FHe⁹⁺ at a bond length of 0.14: a two-sided bound from Temple's inequality, with a James–Coolidge function

Electrons 1 and 2 move around two fixed nuclei on the z axis: A, of charge 9, at z = −0.07, and B, of charge 2, at z = 0.07. Electron 1's distances from them are a₁ and b₁, electron 2's are a₂ and b₂, u is the distance between the electrons, and ∇ acts on the coordinates of both. E is the ground-state energy. In atomic units, without the constant Coulomb energy between A and B,
  H = −∇²/2 + V, with V = −9/a₁ − 9/a₂ − 2/b₁ − 2/b₂ + 1/u.
The task is to bound E from both sides, without a basis set. Proved bounds are rounded outwards at each step, starting from unrounded values, and the window comes from the printed bounds.

Use the prolate spheroidal coordinates λ₁ = (a₁ + b₁)/0.14 and μ₁ = (a₁ − b₁)/0.14, let p₁ = λ₁² − μ₁², and likewise for electron 2, so that V = 1/u − 1100λ₁/(7p₁) − 1100λ₂/(7p₂) + 100μ₁/p₁ + 100μ₂/p₂. The ground state is unique and positive, so it is a function of λ₁, μ₁, λ₂, μ₂ and u that is symmetric in 1 and 2. With Δ = ∇²,
  |∇λ₁|² = 10000(λ₁² − 1)/(49p₁), |∇μ₁|² = 10000(1 − μ₁²)/(49p₁), |∇u|² = 2, Δλ₁ = 20000λ₁/(49p₁), Δμ₁ = −20000μ₁/(49p₁), Δu = 4/u,
  ∇λ₁·∇u = (λ₁(p₁ − λ₂² − μ₂² + 10000u²/49) + 2λ₂μ₁μ₂)/(2up₁),
  ∇μ₁·∇u = −(μ₁(−p₁ − λ₂² − μ₂² + 10000u²/49) + 2λ₁λ₂μ₂)/(2up₁),
and likewise with 1 and 2 exchanged. The other products of gradients are 0.

Let E₁ be the next level among states of this form. On these states (H − E)(H − E₁) ≥ 0, as no level lies between. For a trial state with mean ⟨H⟩ < E₁ and variance σ² = ⟨H²⟩ − ⟨H⟩², that gives
  ⟨H⟩ − σ²/(E₁ − ⟨H⟩) ≤ E ≤ ⟨H⟩ (Temple's inequality).
E₁ may be replaced by a proved lower bound that is still above ⟨H⟩, but not by a variational estimate, which is too high. So first bound E₁ from below.

Leaving out the repulsion can only lower each level, and leaves sums of two orbital energies. The two orbitals have opposite angular momenta about the axis, and a larger angular momentum costs more. The lowest such state of this form is 1σ², and every other is at least as high as 1σ2σ or 1π².

To bound the orbital energies from below, let T = (k² − ∇²)/2 for one electron, and let −U be its attraction to the nuclei. By the Birman–Schwinger principle, it has as many levels below −k²/2 as kT⁻¹U has eigenvalues above k. For one nucleus of charge Z, that operator's eigenvalues are Z/n, and its eigenfunctions are the Sturmians of shell n, which are hydrogen-like orbitals that all have the exponent k. Keep the shells n ≤ N on each nucleus, and raise its other eigenvalues to Z/(N + 1). The result is the constant 11/(N + 1) plus an operator of finite rank, whose eigenvalues come from the Sturmians' overlaps, such as (1 + kR) exp(−kR) for two 1s Sturmians a distance R apart. Solving for k, separately for each parity in x and y, gives these lower bounds:
  orbital | N = 1 | N = 2 | N = 3
  1σ | −53.98 | −53.26 | −53.05
  2σ | −16.87 | −15.90 | −15.81
  1π | −15.14 | −14.88 | −14.85
Those for N = 3 were verified in interval arithmetic. They give −68.86 for 1σ2σ and −29.70 for 1π², which proves E₁ ≥ −68.86.

Now take ψ = P exp(−S), with P a polynomial and S = α(λ₁ + λ₂) + β(μ₁ + μ₂). Then
  Hψ = (WP + ∇S·∇P − ΔP/2) exp(−S), with W = V + ΔS/2 − |∇S|²/2.
If every term of P has a factor 1 + u/2 or u², the pole 1/u cancels. The variance is the mean square of Hψ/ψ − ⟨H⟩, the deviation of the local energy. The tables of regions show where that is large, but do not steer the search. Each round screens the unused terms in a fixed list of 46, with rough integrals and exponents. It shortlists the three that look best and, at random, up to three that look poorer, optimizes these more accurately, and keeps whichever gives the least σ². From round 4 on, it also keeps the runner-up, not counting near-ties, if that cuts σ² by a further 12% or so. For each state that is kept, P is optimized again after S is rounded. These rounds are only computed, and the last state is then treated rigorously.

Start with S = 0.7(λ₁ + λ₂) + 0.54(μ₁ + μ₂) and P = 1 + u/2.
Then ⟨H⟩ ≈ −99.65 and σ² ≈ 29. Temple's correction is about 29/31 ≈ 0.94.

Round 1. Of five regions, which may overlap, these have the largest shares of the variance:
  region | probability | share of σ² | mean deviation there
  an electron within 0.05 of a nucleus | 15% | 63% | −2
  μ₁μ₂ > 0.4 | 18% | 20% | −2
  μ₁μ₂ < −0.4 | 8% | 24% | −4
With the parameters that minimize σ² for each shortlisted term:
  term | its coefficient | ⟨H⟩ | σ²
  (1 + u/2)(λ₁μ₁² + λ₂μ₂²) | 0.029 | −99.68 | 11.2
  (1 + u/2)(λ₁μ₂ + λ₂μ₁) | no gain (meaning under about 1%)
  λ₁λ₂(1 + u/2) | no gain
  (1 + u/2)(μ₁² + μ₂²) | 0.039 | −99.71 | 5.68
  (1 + u/2)(λ₁μ₂² + λ₂μ₁²) | 0.011 | −99.70 | 11.3
Keep (1 + u/2)(μ₁² + μ₂²). Rounded, S = 0.693(λ₁ + λ₂) + 0.503(μ₁ + μ₂) and P = (1 + u/2)(1 + 0.04(μ₁² + μ₂²)).
Then ⟨H⟩ ≈ −99.71 and σ² ≈ 5.7. Temple's correction is about 5.7/31 ≈ 0.18.

Round 2. Of five regions, which may overlap, these have the largest shares of the variance:
  region | probability | share of σ² | mean deviation there
  u < 0.1 | 9% | 23% | −2.8
  an electron within 0.05 of a nucleus | 15% | 25% | −0.4
  μ₁μ₂ > 0.4 | 17% | 22% | −1.3
With the parameters that minimize σ² for each shortlisted term:
  term | its coefficient | ⟨H⟩ | σ²
  (1 + u/2)(λ₁μ₂² + λ₂μ₁²) | no gain
  u²(λ₁ + λ₂) | −0.053 | −99.72 | 3.66
  (1 + u/2)(μ₁²μ₂ + μ₁μ₂²) | −0.0050 | −99.71 | 5.44
  u² | −0.56 | −99.73 | 1.86
  u³ | −0.73 | −99.72 | 3.87
  μ₁μ₂(1 + u/2) | 0.010 | −99.71 | 5.36
Keep u². Rounded, S = 0.687(λ₁ + λ₂) + 0.502(μ₁ + μ₂) and P = (1 + u/2)(1 + 0.04(μ₁² + μ₂²)) − 0.6u².
Then ⟨H⟩ ≈ −99.73 and σ² ≈ 1.9. Temple's correction is about 1.9/31 ≈ 0.061.

Round 3. Of five regions, which may overlap, these have the largest shares of the variance:
  region | probability | share of σ² | mean deviation there
  u < 0.1 | 10% | 18% | −0.8
  an electron within 0.05 of a nucleus | 15% | 38% | −0.4
  μ₁μ₂ > 0.4 | 18% | 18% | within ±0.05
With the parameters that minimize σ² for each shortlisted term:
  term | its coefficient | ⟨H⟩ | σ²
  (1 + u/2)(λ₁³ + λ₂³) | 0.000071 | −99.73 | 1.82
  u²(μ₁³ + μ₂³) | 0.056 | −99.73 | 1.57
  u²(λ₁λ₂μ₁ + λ₁λ₂μ₂) | no gain
  (1 + u/2)(μ₁³ + μ₂³) | 0.0064 | −99.73 | 1.26
  u³ | 0.60 | −99.73 | 1.50
  u²(μ₁² + μ₂²) | no gain
Keep (1 + u/2)(μ₁³ + μ₂³). Rounded, S = 0.686(λ₁ + λ₂) + 0.508(μ₁ + μ₂) and P = (1 + u/2)(1 + 0.044(μ₁² + μ₂²) + 0.006(μ₁³ + μ₂³)) − 0.6u².
Then ⟨H⟩ ≈ −99.73 and σ² ≈ 1.3. Temple's correction is about 1.3/31 ≈ 0.042.

Round 4. Of five regions, which may overlap, these have the largest shares of the variance:
  region | probability | share of σ² | mean deviation there
  an electron within 0.05 of a nucleus | 15% | 28% | within ±0.05
  an electron over 0.3 from both nuclei | 11% | 21% | −0.6
  μ₁μ₂ > 0.4 | 18% | 28% | 0.4
With the parameters that minimize σ² for each shortlisted term:
  term | its coefficient | ⟨H⟩ | σ²
  u³(μ₁²μ₂ + μ₁μ₂²) | no gain
  u³ | 0.58 | −99.734 | 0.927
  u⁴ | 0.49 | −99.734 | 1.04
  u²(λ₁μ₂² + λ₂μ₁²) | no gain
  u³(λ₁ + λ₂) | 0.032 | −99.734 | 1.06
Keep u³. Rounded, S = 0.686(λ₁ + λ₂) + 0.508(μ₁ + μ₂) and P = (1 + u/2)(1 + 0.044(μ₁² + μ₂²) + 0.006(μ₁³ + μ₂³)) − 0.8u² + 0.6u³.
Then ⟨H⟩ ≈ −99.734 and σ² ≈ 0.95. Temple's correction is about 0.95/31 ≈ 0.031.

Round 5. Of five regions, which may overlap, these have the largest shares of the variance:
  region | probability | share of σ² | mean deviation there
  u < 0.1 | 10% | 19% | −0.3
  an electron within 0.05 of a nucleus | 15% | 35% | −0.1
  μ₁μ₂ > 0.4 | 18% | 31% | 0.4
With the parameters that minimize σ² for each shortlisted term:
  term | its coefficient | ⟨H⟩ | σ²
  (1 + u/2)(λ₁²λ₂ + λ₁λ₂²) | −0.00014 | −99.736 | 0.815
  (1 + u/2)(λ₁²μ₁ + λ₂²μ₂) | 0.00084 | −99.736 | 0.833
  u²(λ₁²μ₂ + λ₂²μ₁) | no gain
  (1 + u/2)(λ₁μ₁ + λ₂μ₂) | 0.0051 | −99.737 | 0.781
The table's best two together give σ² ≈ 0.674.
Keep (1 + u/2)(λ₁μ₁ + λ₂μ₂) and (1 + u/2)(λ₁²λ₂ + λ₁λ₂²). Rounded, S = 0.681(λ₁ + λ₂) + 0.51(μ₁ + μ₂) and P = (1 + u/2)(1 + 0.045(μ₁² + μ₂²) + 0.007(μ₁³ + μ₂³) + 0.005(λ₁μ₁ + λ₂μ₂) − 0.00015(λ₁²λ₂ + λ₁λ₂²)) − 0.9u² + 0.7u³.
Then ⟨H⟩ ≈ −99.738 and σ² ≈ 0.69. Temple's correction is about 0.69/31 ≈ 0.022.

Round 6. With the parameters that minimize σ² for each shortlisted term:
  term | its coefficient | ⟨H⟩ | σ²
  u³(μ₁² + μ₂²) | −0.070 | −99.738 | 0.622
  (1 + u/2)(λ₁²μ₁ + λ₂²μ₂) | no gain
  u²(μ₁² + μ₂²) | −0.038 | −99.738 | 0.606
  u²(λ₁μ₂² + λ₂μ₁²) | −0.0053 | −99.738 | 0.625
Keep u²(μ₁² + μ₂²). Rounded, S = 0.68(λ₁ + λ₂) + 0.51(μ₁ + μ₂) and P = (1 + u/2)(1 + 0.047(μ₁² + μ₂²) + 0.007(μ₁³ + μ₂³) + 0.005(λ₁μ₁ + λ₂μ₂) − 0.0002(λ₁²λ₂ + λ₁λ₂²)) − 0.9u² + 0.8u³ − 0.04u²(μ₁² + μ₂²).
Then ⟨H⟩ ≈ −99.737 and σ² ≈ 0.62. Temple's correction is about 0.62/31 ≈ 0.020.

Round 7. Of five regions, which may overlap, these have the largest shares of the variance:
  region | probability | share of σ² | mean deviation there
  u < 0.1 | 10% | 23% | −0.3
  an electron within 0.05 of a nucleus | 15% | 39% | within ±0.05
  μ₁μ₂ > 0.4 | 18% | 33% | 0.2
With the parameters that minimize σ² for each shortlisted term:
  term | its coefficient | ⟨H⟩ | σ²
  u²(μ₁²μ₂ + μ₁μ₂²) | no gain
  (1 + u/2)(λ₁μ₂ + λ₂μ₁) | −0.0015 | −99.738 | 0.555
  (1 + u/2)(λ₁λ₂μ₁ + λ₁λ₂μ₂) | −0.00085 | −99.738 | 0.544
  u²(λ₁λ₂μ₁ + λ₁λ₂μ₂) | −0.0034 | −99.738 | 0.561
  u²(λ₁μ₂ + λ₂μ₁) | −0.0035 | −99.738 | 0.595
Keep (1 + u/2)(λ₁λ₂μ₁ + λ₁λ₂μ₂). Rounded, S = 0.68(λ₁ + λ₂) + 0.51(μ₁ + μ₂) and P = (1 + u/2)(1 + 0.047(μ₁² + μ₂²) + 0.007(μ₁³ + μ₂³) + 0.007(λ₁μ₁ + λ₂μ₂) − 0.00023(λ₁²λ₂ + λ₁λ₂²) − 0.0008(λ₁λ₂μ₁ + λ₁λ₂μ₂)) − 0.9u² + 0.8u³ − 0.05u²(μ₁² + μ₂²).
Then ⟨H⟩ ≈ −99.738 and σ² ≈ 0.56. Temple's correction is about 0.56/31 ≈ 0.018.

Round 8. With the parameters that minimize σ² for each shortlisted term:
  term | its coefficient | ⟨H⟩ | σ²
  u²(λ₁ + λ₂) | 0.039 | −99.738 | 0.497
  u²(λ₁μ₂² + λ₂μ₁²) | no gain
  u⁴ | −0.59 | −99.738 | 0.508
  λ₁λ₂u² | 0.0061 | −99.738 | 0.511
  (1 + u/2)(λ₁μ₂² + λ₂μ₁²) | no gain
Keep u²(λ₁ + λ₂). Rounded, S = 0.68(λ₁ + λ₂) + 0.51(μ₁ + μ₂) and P = (1 + u/2)(1 + 0.047(μ₁² + μ₂²) + 0.007(μ₁³ + μ₂³) + 0.007(λ₁μ₁ + λ₂μ₂) − 0.0003(λ₁²λ₂ + λ₁λ₂²) − 0.0009(λ₁λ₂μ₁ + λ₁λ₂μ₂)) − 0.97u² + 0.4u³ − 0.04u²(μ₁² + μ₂²) + 0.04u²(λ₁ + λ₂).
Then ⟨H⟩ ≈ −99.738 and σ² ≈ 0.50. Temple's correction is about 0.50/31 ≈ 0.016.

Round 9. Of five regions, which may overlap, these have the largest shares of the variance:
  region | probability | share of σ² | mean deviation there
  u < 0.1 | 10% | 25% | −0.3
  an electron within 0.05 of a nucleus | 15% | 38% | −0.1
  μ₁μ₂ > 0.4 | 18% | 33% | 0.3
With the parameters that minimize σ² for each shortlisted term:
  term | its coefficient | ⟨H⟩ | σ²
  u³(λ₁ + λ₂) | −0.041 | −99.738 | 0.464
  u³(μ₁² + μ₂²) | no gain
  u⁴ | −0.68 | −99.738 | 0.448
  μ₁μ₂u² | −0.053 | −99.738 | 0.468
Keep u⁴. Rounded, S = 0.68(λ₁ + λ₂) + 0.51(μ₁ + μ₂) and P = (1 + u/2)(1 + 0.047(μ₁² + μ₂²) + 0.007(μ₁³ + μ₂³) + 0.007(λ₁μ₁ + λ₂μ₂) − 0.0003(λ₁²λ₂ + λ₁λ₂²) − 0.0009(λ₁λ₂μ₁ + λ₁λ₂μ₂)) − 1.1u² + u³ − 0.04u²(μ₁² + μ₂²) + 0.04u²(λ₁ + λ₂) − 0.7u⁴.
Then ⟨H⟩ ≈ −99.738 and σ² ≈ 0.46. Temple's correction is about 0.46/31 ≈ 0.015.

Round 10. With the parameters that minimize σ² for each shortlisted term:
  term | its coefficient | ⟨H⟩ | σ²
  λ₁λ₂(1 + u/2) | no gain
  λ₁λ₂u² | 0.0081 | −99.738 | 0.418
Two more, within 2% of the best, are left out of the table.
Keep λ₁λ₂u². Rounded, S = 0.68(λ₁ + λ₂) + 0.51(μ₁ + μ₂) and P = (1 + u/2)(1 + 0.046(μ₁² + μ₂²) + 0.007(μ₁³ + μ₂³) + 0.007(λ₁μ₁ + λ₂μ₂) − 0.00036(λ₁²λ₂ + λ₁λ₂²) − 0.0009(λ₁λ₂μ₁ + λ₁λ₂μ₂)) − 1.1u² + 1.33u³ − 0.04u²(μ₁² + μ₂²) + 0.014u²(λ₁ + λ₂) − 0.96u⁴ + 0.008λ₁λ₂u².
Then ⟨H⟩ ≈ −99.738 and σ² ≈ 0.43. Temple's correction is about 0.43/31 ≈ 0.014.

Round 11. Of five regions, which may overlap, these have the largest shares of the variance:
  region | probability | share of σ² | mean deviation there
  u < 0.1 | 10% | 23% | 0.1
  an electron within 0.05 of a nucleus | 15% | 44% | within ±0.05
  μ₁μ₂ > 0.4 | 18% | 35% | 0.2
With the parameters that minimize σ² for each shortlisted term:
  term | its coefficient | ⟨H⟩ | σ²
  u³(λ₁ + λ₂) | no gain
  u²(μ₁³ + μ₂³) | no gain
  λ₁λ₂(1 + u/2) | no gain
  μ₁μ₂(1 + u/2) | −0.0032 | −99.738 | 0.390
Two more, within 2% of the best, are left out of the table.
Keep μ₁μ₂(1 + u/2). Rounded, S = 0.68(λ₁ + λ₂) + 0.51(μ₁ + μ₂) and P = (1 + u/2)(1 + 0.047(μ₁² + μ₂²) + 0.007(μ₁³ + μ₂³) + 0.007(λ₁μ₁ + λ₂μ₂) − 0.00037(λ₁²λ₂ + λ₁λ₂²) − 0.0009(λ₁λ₂μ₁ + λ₁λ₂μ₂) − 0.003μ₁μ₂) − 1.1u² + 1.3u³ − 0.05u²(μ₁² + μ₂²) + 0.02u²(λ₁ + λ₂) − u⁴ + 0.008λ₁λ₂u².
Then ⟨H⟩ ≈ −99.738 and σ² ≈ 0.40. Temple's correction is about 0.40/31 ≈ 0.013.

Round 12. With the parameters that minimize σ² for each shortlisted term:
  term | its coefficient | ⟨H⟩ | σ²
  u²(μ₁³ + μ₂³) | no gain
  (1 + u/2)(λ₁²μ₁ + λ₂²μ₂) | −0.00045 | −99.739 | 0.379
  (1 + u/2)(μ₁²μ₂ + μ₁μ₂²) | −0.0019 | −99.739 | 0.369
One more, within 2% of the best, is left out of the table.
Keep (1 + u/2)(μ₁²μ₂ + μ₁μ₂²). Rounded, S = 0.68(λ₁ + λ₂) + 0.51(μ₁ + μ₂) and P = (1 + u/2)(1 + 0.046(μ₁² + μ₂²) + 0.007(μ₁³ + μ₂³) + 0.007(λ₁μ₁ + λ₂μ₂) − 0.00038(λ₁²λ₂ + λ₁λ₂²) − 0.0009(λ₁λ₂μ₁ + λ₁λ₂μ₂) − 0.005μ₁μ₂ − 0.002(μ₁²μ₂ + μ₁μ₂²)) − 1.1u² + 1.3u³ − 0.04u²(μ₁² + μ₂²) + 0.023u²(λ₁ + λ₂) − u⁴ + 0.008λ₁λ₂u².
Then ⟨H⟩ ≈ −99.738 and σ² ≈ 0.38. Temple's correction is about 0.38/31 ≈ 0.012.
One more round still finds a gain, but only 12 rounds were planned, so stop here.

For the last state kept, Neumann's expansion of 1/u reduces the integrals to one dimension, where they were enclosed in interval arithmetic. One term of (Hψ)² has a factor 1/u², which that expansion can't treat. It is the square of a vector's component along the line between the electrons, and where they are close it was bounded by the whole vector's square, which adds a little to the variance. The result is ⟨H⟩ ≈ −99.73831 and σ² ≤ 0.386. Temple's correction is at most 0.386/30.8 ≤ 0.0126, which proves −99.7510 ≤ E ≤ −99.7383, a window of 0.013.